A lower bound worked in full for HGeNH, (3e, 3o)

The model geometry is planar Cs, with these bond lengths in Å: Ge–N 1.71; N–H1 1.02; Ge–H2 1.58. Angles: H1–N–Ge 131°, H2–Ge–N 105°. Dihedral: H1–N–Ge–H2 180°. H is the Coulomb Hamiltonian of 3 electrons in the 3 natural orbitals of a ²A′ CASSCF/cc-pVDZ solution, with 19 inner orbitals (15 a′, 4 a″) kept full.

Orbitals (Cs labels; main atomic weights):
1 (a″): π(Ge–N); N 2p 80%, Ge 4p 19%
2 (a′): on N; N 2p 79%, Ge 4p 10%
3 (a″): π*(Ge–N); Ge 4p 63%, N 2p 19%, non-valence 18%

With E_pq = Σ_σ a†_pσ a_qσ, and leaving out the constant energy of the nuclei and inner orbitals, H = Σ h_pq E_pq + ½ Σ (pq|rs)(E_pq E_rs − δ_qr E_ps). The integrals below, rounded to whole millihartrees (mEh), define this finite model, whose lower bounds say nothing about the continuum. Those not related to them by permutation symmetry are zero.
h₁₁ = −1422, h₂₂ = −1395, h₃₃ = −860, h₁₃ = −300
(11|11) = 531, (22|22) = 545, (33|33) = 431, (11|22) = 481, (11|33) = 452, (22|33) = 420
(12|12) = 24, (13|13) = 133, (23|23) = 16
(11|13) = 151, (12|23) = 14, (13|22) = 148, (13|33) = 102

Enclose its lowest doublet energy E by a trial state and a certificate short enough to check.

Energy bounds are rounded outwards (lower ones down, upper ones up), and floors on eigenvalues and the certificate's constant are rounded down. Gaps come from the printed energies.

The determinant Φ with occupations |210⟩ has E₀ = 2h₁₁ + h₂₂ + (11|11) + 2(11|22) − (12|12) = −2770. These orthogonal functions have its spin:
E₃₁²Φ/2, with coupling to Φ (13|13) = 133, lies −2h₁₁ + 2h₃₃ − (11|11) + (33|33) − 2(11|22) + 2(22|33) + (12|12) − (23|23) = 910 above it
E₃₂E₂₁Φ, with squared norm 2 and coupling to Φ h₁₃ + (11|13) + (12|23) + (13|22) = 13
On Φ and these, H − E₀ has the lower triangle [0; 133, 910; 13, −78, 767]. The coefficients 1, −0.15, −0.03 give E ≤ −2770 − 20.2167/1.0243 ≤ −2789.73. Full CI, which is numerically exact, gives E ≤ −2790.107, so the correlation energy E₀ − E is 20.107 mEh.

On 3 electrons, H is a sum over pairs of K = (h + h′)/2 + v, where h and h′ act on the pair's two electrons and v is their repulsion. A doublet has on average 1.5 singlet and 1.5 triplet pairs. Each costs at least K's lowest eigenvalue for its spin (the D condition). The normalized pair 11 has 2×(−1422)/2 + 531 = −891.0, and 12 has (−1422 − 1395)/2 + 481 ± 24. Here are K's blocks, as rounded lower triangles, each with a floor on its eigenvalues that was proved by exact elimination.
Singlet 11, 13, 22, 33: [−891.0; 1.4, −556.0; 24.0, 19.8, −850.0; 133.0, −67.9, 16.0, −429.0] ≥ −931.6
Singlet 12, 23: [−903.5; 12.0, −691.5] ≥ −904.2
Triplet 12, 23: [−951.5; 16.0, −723.5] ≥ −952.7
Triplet 13: −822.0
So E ≥ −1.5×931.6 − 1.5×952.7 ≥ −2826.5, a gap of 181% of the correlation energy.

Holes give the Q condition. The full shell has the Fock elements F₁₁ = −1422 + 531 + 2×481 − 24 + 2×452 − 133 = 818, F₂₂ = −1395 + 545 + 2×481 − 24 + 2×420 − 16 = 912, F₃₃ = −860 + 431 + 2×452 − 133 + 2×420 − 16 = 1166 and F₁₃ = 235, and the energy tr(h + F) = −781. Its 3 holes have −F for h and the same repulsion, and form 1.5 singlet and 1.5 triplet pairs.
Singlet 11, 13, 22, 33: [−287.0; 47.4, −407.0; 24.0, 19.8, −367.0; 133.0, −21.9, 16.0, −735.0] ≥ −775.0
Singlet 12, 23: [−360.0; 44.5, −603.0] ≥ −610.9
Triplet 12, 23: [−408.0; −16.5, −635.0] ≥ −636.2
Triplet 13: −673.0
So E ≥ −781 − 1.5×775.0 − 1.5×673.0 = −2953.0, a gap of 810%.

Subtracting squares first does better. Let γ_pq = ⟨E_pq⟩ and Γ_pq,rs = Σ_στ ⟨a†_pσ a†_qτ a_sτ a_rσ⟩ = Γ_qp,sr = Γ_rs,pq in a real state, so that ⟨H⟩ = Σ h_pq γ_pq + ½ Σ (pr|qs) Γ_pq,rs. ‖B‖² is ⟨B†B⟩ summed over any spin components, P†_pq = a†_p↑a†_q↓ + a†_q↑a†_p↓ (one term if p = q), and σ_pq = a†_p σ a_q with Pauli's matrices.
s₁ = ‖σ₁₃ − 0.14σ₃₁ − 0.05σ₂₂‖² = 0.0588γ₁₁ + 0.0075γ₂₂ + 3γ₃₃ − 2.0392Γ₁₃,₁₃ − 1.0196Γ₁₃,₃₁ − 0.0075Γ₂₂,₂₂ + 0.84Γ₁₁,₃₃ + 0.172Γ₁₂,₂₃ + 0.086Γ₁₂,₃₂
s₂ = ‖P†₂₂ + 0.69P†₁₃ + 0.28P†₁₁ + 0.04P†₃₃‖² = 2.0322 − 0.5545γ₁₁ − γ₂₂ − 0.4777γ₃₃ − 0.4416γ₁₃ + 0.0392Γ₁₁,₁₁ + 0.4761Γ₁₃,₁₃ + 0.4761Γ₁₃,₃₁ + 0.5Γ₂₂,₂₂ + 0.0008Γ₃₃,₃₃ + 0.3864Γ₁₁,₁₃ + 0.28Γ₁₁,₂₂ + 0.0112Γ₁₁,₃₃ + 1.38Γ₁₃,₂₂ + 0.0552Γ₁₃,₃₃ + 0.04Γ₂₂,₃₃
s₃ = ‖P†₁₂‖² = 2 − γ₁₁ − γ₂₂ + Γ₁₂,₁₂ + Γ₁₂,₂₁
s₄ = ‖P†₁₃ − 0.8P†₂₂ + 0.38P†₁₁ + 0.05P†₃₃‖² = 2.7869 − 1.1444γ₁₁ − 0.64γ₂₂ − 1.0025γ₃₃ − 0.86γ₁₃ + 0.0722Γ₁₁,₁₁ + Γ₁₃,₁₃ + Γ₁₃,₃₁ + 0.32Γ₂₂,₂₂ + 0.00125Γ₃₃,₃₃ + 0.76Γ₁₁,₁₃ − 0.304Γ₁₁,₂₂ + 0.019Γ₁₁,₃₃ − 1.6Γ₁₃,₂₂ + 0.1Γ₁₃,₃₃ − 0.04Γ₂₂,₃₃

In ⟨H⟩ − 146.6s₁ − 76.2s₂ − 8.1s₃ − 4.2s₄, these coefficients change:
constant: −2.0322×76.2 − 2×8.1 − 2.7869×4.2 ≥ −182.76
γ₁₁: −1422 − 0.0588×146.6 + 0.5545×76.2 + 8.1 + 1.1444×4.2 ≈ −1375.46
γ₂₂: −1395 − 0.0075×146.6 + 76.2 + 8.1 + 0.64×4.2 ≈ −1309.11
γ₃₃: −860 − 3×146.6 + 0.4777×76.2 + 1.0025×4.2 ≈ −1259.19
γ₁₃: −600 + 0.4416×76.2 + 0.86×4.2 ≈ −562.74
Γ₁₁,₁₁: 265.5 − 0.0392×76.2 − 0.0722×4.2 ≈ 262.21
Γ₁₂,₁₂: 481 − 8.1 = 472.9
Γ₁₂,₂₁: 24 − 8.1 = 15.9
Γ₁₃,₁₃: 452 + 2.0392×146.6 − 0.4761×76.2 − 4.2 ≈ 710.47
Γ₁₃,₃₁: 133 + 1.0196×146.6 − 0.4761×76.2 − 4.2 ≈ 241.99
Γ₂₂,₂₂: 272.5 + 0.0075×146.6 − 0.5×76.2 − 0.32×4.2 ≈ 234.16
Γ₃₃,₃₃: 215.5 − 0.0008×76.2 − 0.00125×4.2 ≈ 215.43
Γ₁₁,₁₃: 302 − 0.3864×76.2 − 0.76×4.2 ≈ 269.36
Γ₁₁,₂₂: 24 − 0.28×76.2 + 0.304×4.2 ≈ 3.94
Γ₁₁,₃₃: 133 − 0.84×146.6 − 0.0112×76.2 − 0.019×4.2 ≈ 8.92
Γ₁₂,₂₃: 28 − 0.172×146.6 ≈ 2.78
Γ₁₂,₃₂: 296 − 0.086×146.6 ≈ 283.39
Γ₁₃,₂₂: 28 − 1.38×76.2 + 1.6×4.2 ≈ −70.44
Γ₁₃,₃₃: 204 − 0.0552×76.2 − 0.1×4.2 ≈ 199.37
Γ₂₂,₃₃: 16 − 0.04×76.2 + 0.04×4.2 = 13.12
Sharing each, unrounded, among its equal moments gives new integrals, and a new K.
Singlet 11, 13, 22, 33: [−851.04; −8.49, −364.86; 3.94, −49.81, −840.80; 8.92, −57.98, 13.12, −828.32] ≥ −854.45
Singlet 12, 23: [−853.49; 2.40, −848.15] ≥ −854.42
Triplet 12, 23: [−885.29; 0.38, −880.15] ≥ −885.32
Triplet 13: at least −848.86
So E ≥ −182.76 − 1.5×854.45 − 1.5×885.32 ≥ −2792.42, a gap of 12%, and with the short trial state −2792.42 ≤ E ≤ −2789.73.

What each square buys, with the weights optimized afresh each time:
square | E ≥ with those up to it | E ≥ with all but it
s₁ | −2805.0 | −2808.1
s₂ | −2799.1 | −2803.6
s₃ | −2792.8 | −2798.3
s₄ | −2792.4 | −2792.8

A semidefinite program over all squares of aa, a†a† and a†a (DQG) certifies −2790.450 (a gap of 1.7%, in 0.04 s). Adding T1 and T2′, the sums of two squares of cubic operators whose three-electron terms cancel, gives −2790.108 (exact but for rounding).